Barta's rule for the spin-1/2 XXZ model on a sawtooth ring of three triangles

The bonds ⟨ij⟩ are 1–2, 1–3, 1–5, 1–6, 2–3, 3–4, 3–5, 4–5, 5–6. H = Σ J [SᵢˣSⱼˣ + SᵢʸSⱼʸ + Δ SᵢᶻSⱼᶻ], in the sector whose total Sᶻ is N below its maximum. Does Barta's rule, that E₀ ≥ min Hψ/ψ for positive ψ, apply to the lowest level E₀ of the sector named? Enclose that level.
  (a) N = 3; J = 4; Δ = 3; even under the site swap (1 3)(4 6) and odd under ↑ ↔ ↓
  (b) N = 3; J = 4; Δ = 1/2; even under the site swap (1 3)(4 6) and odd under ↑ ↔ ↓

Bounds are rounded outwards (lower ones down, upper ones up).

(a) The amplitudes (with their weights) are ψ₁ on ↓↓↓↑↑↑ (2), ψ₂ on ↓↓↑↓↑↑ (4), ψ₃ on ↓↓↑↑↓↑ (4), ψ₄ on ↓↓↑↑↑↓ (4), ψ₅ on ↓↑↓↓↑↑ (4), ψ₆ on ↓↑↓↑↓↑ (2). The weight w counts the configurations that share an amplitude, up to a sign. H is symmetric for the squared norm Σ wψ², and ⟨H⟩ = Σ wψ(Hψ)/Σ wψ². Now
  (Hψ)₁ = 3ψ₁ + 4ψ₂ + 4ψ₃
  (Hψ)₂ = 2ψ₁ − 9ψ₂ + 2ψ₃ + 2ψ₄ − 2ψ₆
  (Hψ)₃ = 2ψ₁ + 2ψ₂ − 7ψ₃ + 2ψ₄ − 2ψ₅ + 2ψ₆
  (Hψ)₄ = 2ψ₂ + 2ψ₃ + 3ψ₄
  (Hψ)₅ = −2ψ₃ − 9ψ₅ + 2ψ₆
  (Hψ)₆ = −4ψ₂ + 4ψ₃ + 4ψ₅ − 9ψ₆
The rule needs every off-diagonal element of H to be negative or zero. Around ψ₂ → ψ₁ → ψ₃ → ψ₂ the elements are 2, 4, 2. An odd number are positive, and changing the signs of amplitudes keeps the elements' product. So they cannot all be made negative, and the rule does not apply.

For an upper bound, ψ = (0, 1, −1, 0, −1, 2) has Hψ = (0, −15, 15, 0, 15, −30) and ⟨H⟩ = (−60 − 60 − 60 − 120)/(4 + 4 + 4 + 8) = −15. Yet (1, 1, 1, 1, 1, 2) goes to (11, −7, 1, 7, −7, −14), from which the rule would give the false E₀ ≥ −7.

Making every off-diagonal element negative can only lower E₀, as replacing ψ by |ψ| shows, and then the rule holds. That matrix maps (3, 7, 7, 2, 6, 12) to (−47, −111, −109, −22, −92, −188), so E₀ ≥ −111/7 ≥ −15.8572. Completing squares keeps the signs:
  ⟨ψ|H + 15|ψ⟩ = (8/3)(−ψ₃ + 3ψ₅ + ψ₆)² + (4/21)(−6ψ₂ + 8ψ₃ + 7ψ₆)² + (4/9)(9ψ₁ + 2ψ₂ + 2ψ₃)² + (8/9)(ψ₂ + ψ₃ + 9ψ₄)² + (304/21)(ψ₂ + ψ₃)² ≥ 0,
so E₀ ≥ −15. The bounds meet, so E₀ = −15.

(b) Now
  (Hψ)₁ = (1/2)ψ₁ + 4ψ₂ + 4ψ₃
  (Hψ)₂ = 2ψ₁ − (3/2)ψ₂ + 2ψ₃ + 2ψ₄ − 2ψ₆
  (Hψ)₃ = 2ψ₁ + 2ψ₂ + (1/2)ψ₃ + 2ψ₄ − 2ψ₅ + 2ψ₆
  (Hψ)₄ = 2ψ₂ + 2ψ₃ + (1/2)ψ₄
  (Hψ)₅ = −2ψ₃ − (3/2)ψ₅ + 2ψ₆
  (Hψ)₆ = −4ψ₂ + 4ψ₃ + 4ψ₅ − (3/2)ψ₆
Around ψ₂ → ψ₁ → ψ₃ → ψ₂ the elements are 2, 4, 2, so again the rule does not apply.

For an upper bound, ψ = (0, 1, −1, 0, −1, 2) has Hψ = (0, −15/2, 15/2, 0, 15/2, −15) and ⟨H⟩ = (−30 − 30 − 30 − 60)/(4 + 4 + 4 + 8) = −15/2 = −7.5. Yet (1, 1, 1, 1, 1, 2) goes to (17/2, 1/2, 17/2, 9/2, 1/2, 1), from which the rule would give the false E₀ ≥ 1/2.

With its off-diagonal elements made negative, H maps (6, 7, 7, 3, 5, 10) to (−53, −125/2, −117/2, −53/2, −83/2, −91), so E₀ ≥ −91/10 = −9.1. Better,
  ⟨ψ|H + 15/2|ψ⟩ = 4(2ψ₁ + ψ₂ + ψ₃)² + (8/3)(−ψ₃ + 3ψ₅ + ψ₆)² + 2(ψ₂ + ψ₃ + 4ψ₄)² + (4/21)(−6ψ₂ + 8ψ₃ + 7ψ₆)² + (78/7)(ψ₂ + ψ₃)² ≥ 0,
so E₀ ≥ −15/2. The bounds meet, so E₀ = −15/2 = −7.5.